Lehmann's bounds on four ¹A′ levels of BH₂⁵⁺ (isosceles triangle with apex angle 90°, R = 0.6 bohr)

Two electrons move in the continuum around fixed nuclei: B and H(2) are each a distance R from H(1), at an angle of 90°, where R = 0.6. In atomic units Ĥ = h₁ + h₂ + 1/r₁₂, with h = −∇²/2 − 5/r_B − 1/r_H(1) − 1/r_H(2). Energies omit the nuclear repulsion, 1/0.6 + 5/0.6 + 5/0.8485 ≈ 15.893. The point group is Cs, with B at (0.19, 0, 0), H(1) at (−0.34, −0.27, 0) and H(2) at (−0.61, 0.27, 0). In the sector ¹A′ (totally symmetric), the levels are E₀ ≤ E₁ ≤ …, with each multiplet counted once. Enclose the lowest few together.

Energy bounds are rounded outwards (lower ones and ρ down, upper ones up), and certified gaps are rounded up. Heights above E₀ and their percentages come from the printed bounds.

The states of h below −2 are counted by the eigenvalues above 1 of its Birman–Schwinger kernel. Expanding that in 1518 Sturmians, with a bound on the rest, shows that eigenvalue number 15 is at most 0.904, so there are only 14: 10×a′ + 4×a″. Gaussian orbitals |i⟩ approximate those, and 9×a′ + 4×a″ more allow for correlation. Bounds on their residuals prove h ≥ Σ eᵢ|i⟩⟨i| − 2(1 − P), where P projects on all 27. These are the main ones used below, with their radius about the centre of charge, their mean inverse distance from each kind of centre (which shows where they sit) and their e:

orbital | √⟨r²⟩ | ⟨1/r_B⟩ | ⟨1/r_H(1)⟩ | ⟨1/r_H(2)⟩ | e
1a′ | 0.384 | 4.98 | 1.73 | 1.22 | −15.384
2a′ | 0.797 | 1.61 | 2.04 | 1.89 | −6.531
3a′ | 0.909 | 1.43 | 1.35 | 1.17 | −5.354
4a′ | 1.2 | 1.38 | 0.88 | 0.73 | −4.647
5a′ | 1.6 | 0.86 | 0.88 | 1.01 | −2.927
6a′ | 1.6 | 0.79 | 0.85 | 0.82 | −2.800
7a′ | 1.8 | 0.75 | 0.80 | 0.76 | −2.764

Without repulsion a configuration has its bare energy, the sum of its e. A state with an electron outside P is only known to lie above −15.384 − 2 = −17.384, a ceiling on every bound from these orbitals. Bazley's projection restores part of the repulsion: by Cauchy–Schwarz, 1/r₁₂ is at least the operator that is (Q r₁₂ Q)⁻¹ on a set Q of configurations and 0 elsewhere, so that replacement lowers every level.

Alone in Q, a configuration is lifted by 1/⟨r₁₂⟩, which is less than its true ⟨1/r₁₂⟩, while the others stay at their bare energies. The lowest few are:

sector | configuration | bare | ⟨r₁₂⟩ | bare + 1/⟨r₁₂⟩ | ⟨1/r₁₂⟩
¹A′ | (1a′)² | −15.384 − 15.384 = −30.768 | 0.4377 | −28.48 | 3.12
¹A′ | 1a′ 2a′ | −15.384 − 6.531 = −21.915 | 0.8402 | −20.72 | 1.63
¹A′ | 1a′ 3a′ | −15.384 − 5.354 = −20.738 | 0.8710 | −19.59 | 1.50
¹A′ | 1a′ 4a′ | −15.384 − 4.647 = −20.031 | 1.071 | −19.10 | 1.31
¹A′ | 1a′ 5a′ | −15.384 − 2.927 = −18.311 | 1.550 | −17.67 | 0.864
¹A′ | 1a′ 6a′ | −15.384 − 2.800 = −18.184 | 1.583 | −17.55 | 0.796
¹A′ | 1a′ 7a′ | −15.384 − 2.764 = −18.148 | 1.708 | −17.56 | 0.739

That projection supplies a ρ ≤ Eₙ. Take the lowest n Ritz functions ψ of K correlated Gaussians, with upper bounds λ and residuals r = (Ĥ − λ)ψ. If their matrix of (Ĥ − x)(Ĥ − ρ) has k negative eigenvalues, then at least k levels lie between x and ρ, so Eₙ₋ₖ > x. That is Lehmann's bound. Even with half its kinetic energy, h is certified to stay above −29. So with T the electrons' kinetic energy and any s > 0, Ĥ + c ≥ (T + s)/2 for c = 58 + s/2. Dividing the product by Ĥ + c gives a weighted bound, in which (ρ + c)μ takes the place of ‖r‖² when x is near λ, for a certified μ ≥ 2⟨r|(T + s)⁻¹|r⟩. For comparison, "one by one" estimates the gap from applying that to single functions from the top down, each taking as its ρ the better of the result for the level above and Bazley's bound on it.

¹A′ has 19·20/2 (a′⊗a′) + 8·9/2 (a″⊗a″) = 226 configurations. With Q made from the lowest orbitals:

orbitals | size of Q | E₀ ≥ | E₁ ≥ | E₂ ≥ | E₃ ≥ | E₄ ≥
1 | 1 | −28.484 | −21.915 | −20.738 | −20.031 | −18.311
2 | 3 | −28.437 | −20.738 | −20.688 | −20.031 | −18.311
3 | 6 | −28.433 | −20.685 | −20.031 | −19.588 | −18.311
4 | 7 | −28.429 | −20.684 | −20.031 | −19.588 | −18.311
6 | 16 | −28.376 | −20.653 | −19.586 | −19.051 | −18.184
9 | 31 | −28.368 | −20.629 | −19.579 | −19.046 | −17.987
14 | 65 | −28.353 | −20.627 | −19.536 | −19.008 | −17.657
20 | 126 | −28.278 | −20.548 | −19.476 | −18.951 | −17.586
27 | 226 | −28.005 | −20.456 | −19.397 | −18.864 | −17.554

Take n = 4, ρ = −17.554, s = 20 and c = 68. In brackets is each Ritz value's gap to its weighted lower bound, with both rounded outwards:

K | λ₀ | λ₁ | λ₂ | λ₃ | seconds
8 | −27.284 (21.095) | −19.676 (19.689) | −18.736 (16.529) | −18.176 (13.681) | 0.2
16 | −27.724 (0.855) | −20.196 (7.088) | −19.078 (7.825) | −18.689 (6.240) | 0.4
32 | −27.781 (0.242) | −20.332 (1.909) | −19.287 (2.735) | −18.800 (1.565) | 0.7
64 | −27.798 (0.042) | −20.377 (0.361) | −19.344 (0.595) | −18.821 (0.454) | 1.9
128 | −27.8017 (0.0078) | −20.385 (0.056) | −19.354 (0.094) | −18.826 (0.100) | 6.5
256 | −27.8022 (0.0011) | −20.3866 (0.0087) | −19.355 (0.017) | −18.827 (0.014) | 27

At K = 256, the certified gaps compare with the estimates from the matrix's diagonal alone:

level | ‖r‖²/(ρ − λ) | unweighted gap | μ(ρ + c)/(ρ − λ) | weighted gap | one by one
E₀ | 7.74/10.2482 ≈ 0.76 | 0.78 | 0.000208·50.446/10.2482 ≈ 0.0010 | 0.0011 | 0.0013
E₁ | 9.08/2.8326 ≈ 3.2 | 4.7 | 0.000485·50.446/2.8326 ≈ 0.0086 | 0.0087 | 0.024
E₂ | 8.36/1.801 ≈ 4.6 | 4.7 | 0.000564·50.446/1.801 ≈ 0.016 | 0.017 | 0.054
E₃ | 7.96/1.273 ≈ 6.3 | 4.8 | 0.000317·50.446/1.273 ≈ 0.013 | 0.014 | 0.013

level | leading configurations (uncertified) | best enclosure | height above E₀
E₀ | (1a′)² 99% | [−27.8033, −27.8022] | —
E₁ | 1a′ 2a′ 97% | [−20.3953, −20.3866] | [7.4069, 7.4167] (±0.066%)
E₂ | 1a′ 3a′ 96% | [−19.372, −19.355] | [8.4302, 8.4483] (±0.11%)
E₃ | 1a′ 4a′ 95% | [−18.841, −18.827] | [8.9612, 8.9763] (±0.084%)